Stretching zero-point energy of 1,1-dibromoethane

Consider the 7 bonds of 1,1-dibromoethane (SMILES CC(Br)Br), leaving out all other motion: 1 and 2 are C–Br (1.966 Å, a = 1.61 Å⁻¹); 3 is C–C (1.513 Å, a = 1.76 Å⁻¹); 4 is C–H (1.094 Å, a = 1.97 Å⁻¹); 5 is C–H (1.099 Å, a = 1.92 Å⁻¹); 6 and 7 are C–H (1.101 Å, a = 1.93 Å⁻¹). With Δrᵢ a bond's extension and aᵢ its Morse parameter, let xᵢ = aᵢΔrᵢ ∈ ℝ, pᵢ = −i∂/∂xᵢ and yᵢ = 1 − exp(−xᵢ). Wilson's kinetic matrix and B3LYP/def2-SVP force constants, rounded and without couplings under 0.4%, give symmetric matrices g and f. In cm⁻¹, H = p·gp + y·fy, with

p·gp = 4.2(p₁² + p₂²) + 8.7p₃² + 70.4p₄² + 66.8p₅² + 67.5(p₆² + p₇²) − 2.6p₁p₂ − 2.9(p₁p₃ + p₂p₃) − 2.3(p₁p₄ + p₂p₄) − 3.8p₃p₄ − 3.4(p₃p₅ + p₆p₇) − 3.2(p₃p₆ + p₃p₇) − 3.3(p₅p₆ + p₅p₇),
y·fy = 23800(y₁² + y₂²) + 37400y₃² + 35600y₄² + 36800y₅² + 35900(y₆² + y₇²) + 6800y₁y₂ + 4100(y₁y₃ + y₂y₃) + 530(y₁y₄ + y₂y₄) + 800y₃y₄ + 890y₃y₅ + 950(y₃y₆ + y₃y₇).

Bound its lowest eigenvalue E. All claims are about this model, not about experiment.

Bounds, including any figure marked "at least", are rounded outwards (lower ones down, upper ones up); within lower bounds, ε and d·η/2 are rounded up, and the bonds' energies down. The percentages below come from the printed numbers.

Uncoupled, each bond would be a Morse oscillator with energy √(gᵢᵢfᵢᵢ) − gᵢᵢ/4, in all 2·315.115 + 568.246 + 1565.511 + 1551.178 + 2·1539.804 = 7394.773. Since |2gᵢⱼpᵢpⱼ| ≤ ε(gᵢᵢpᵢ² + gⱼⱼpⱼ²) for ε = |gᵢⱼ|/√(gᵢᵢgⱼⱼ), and likewise for f, paying for the cross terms leaves the shares (0.383, 0.383, 0.238, 0.789, 0.879, 0.882, 0.882) of the gᵢᵢ and (0.778, 0.778, 0.813, 0.969, 0.988, 0.987, 0.987) of the fᵢᵢ. So E ≥ 2·172.18 + 250.39 + 1370.35 + 1446.43 + 2·1437.53 = 6286.59, and with one quantum in bond 1 the next level is at least 6628.54.

Completing a square with any vector field F(x) gives p·gp ≥ div F − F·g⁻¹F. Take F = N(y − η) for a matrix N with diagonal d, so that div F = Σdᵢ(1 − yᵢ), and put η = f⁻¹d/2. What remains is a quadratic form, and

E ≥ tr N − d·η/2 whenever f − Nᵀg⁻¹N ⪰ 0.

For N = diag(185.6, 185.6, 341, 1469.8, 1484.9, 1476.7, 1476.7) that matrix has the pivots 13300, 13300, 19700, 2480, 3020, 2200, 8.84, and E ≥ 6620.3 − 61.48. The choice N = √(gf) makes the matrix vanish. Its trace is half the sum of the harmonic frequencies 500.9, 669.9, 1134.0, 3041.7, 3152.3, 3166.6, 3167.2, which before their rounding is at least 7416.30. It has d = (298.41, 298.41, 557.82, 1582.32, 1567.23, 1556.06, 1556.06) and η = (0.00483, 0.00483, 0.00589, 0.0221, 0.0212, 0.0216, 0.0216), whose unrounded values give d·η/2 ≤ 70.79.

From above, take the product of exp(−bᵢ(1 − mᵢ)xᵢ + bᵢyᵢ), with b = (75.28, 75.28, 65.57, 22.49, 23.47, 23.06, 23.06) and means ⟨y⟩ = m = (0.00514, 0.00514, 0.00602, 0.0221, 0.0212, 0.0216, 0.0216). Its energy is 3662.42 (kinetic) + 3662.51 (variances) + 71.06 (m·fm). Ritz's method multiplies it by polynomials in y. Each distance below is to the best opposite bound, 7345.51 or 7345.67, relative to the anharmonic correction 70.79.

method | bound | distance | time
N diagonal | ≥ 6558.82 | 1110% | 40 ms
N on bonds that meet (31 entries) | ≥ 7343.9 | 2.5% | 50 ms
N full (49 entries) | ≥ 7345.51 | 0.23% | 30 ms
degree 0 (1 function) | ≤ 7396.0 | 71% | 50 ms
degree 2 (36 functions) | ≤ 7349.5 | 5.6% | 60 ms
degree 4 (330 functions) | ≤ 7346.00 | 0.69% | 70 ms
degree 6 (1716 functions) | ≤ 7345.70 | 0.27% | 100 ms
degree 8 (6435 functions) | ≤ 7345.67 | 0.23% | 500 ms

Temple's inequality cannot start, since 6628.54 is 717 below the trial energy. So 7345.51 ≤ E ≤ 7345.67 for 1,1-dibromoethane, and the uncoupled value is too high by at least 49.

Forcing some entries of N to zero, and maximizing its trace again, shows what the 5 kinds of pair with the largest |NᵢⱼNⱼᵢ| are worth; the loss is the fall in the lower bound. Couplings are relative to the geometric mean of the diagonal, and the correlation of the y's is the Ritz state's.

pairs | bonds | in g | in f | correlation | loss
(1,3) (2,3) | C–Br, C–C | −0.240 | 0.069 | −0.151 | 140
(1,2) | C–Br, C–Br | −0.310 | 0.143 | −0.244 | 68
(3,4) | C–C, C–H | −0.077 | 0.011 | −0.039 | 51
(3,5) | C–C, C–H | −0.071 | 0.012 | −0.037 | 39
(6,7) | C–H, C–H | −0.025 | 0 | −0.013 | 39

For other masses, recalculate the full N, and the Ritz value at degree 8 with b and m adapted to the new g. A deuteron on bond 4 makes g₄₄ = 37.97 and 6929.92 ≤ E ≤ 6930.09. A deuteron on bond 5 makes g₅₅ = 35.99 and 6934.91 ≤ E ≤ 6935.08. A deuteron on bond 6 makes g₆₆ = 36.37 and 6938.11 ≤ E ≤ 6938.27. In this model deuterium therefore prefers bond 4 (C–H), by at least 4.8 cm⁻¹.

Gaps and ratios use the printed bounds unless stated. Intermediate decimals and uncertified values are each rounded from full precision. The final lower bound is that of the full N, kept to eight decimals.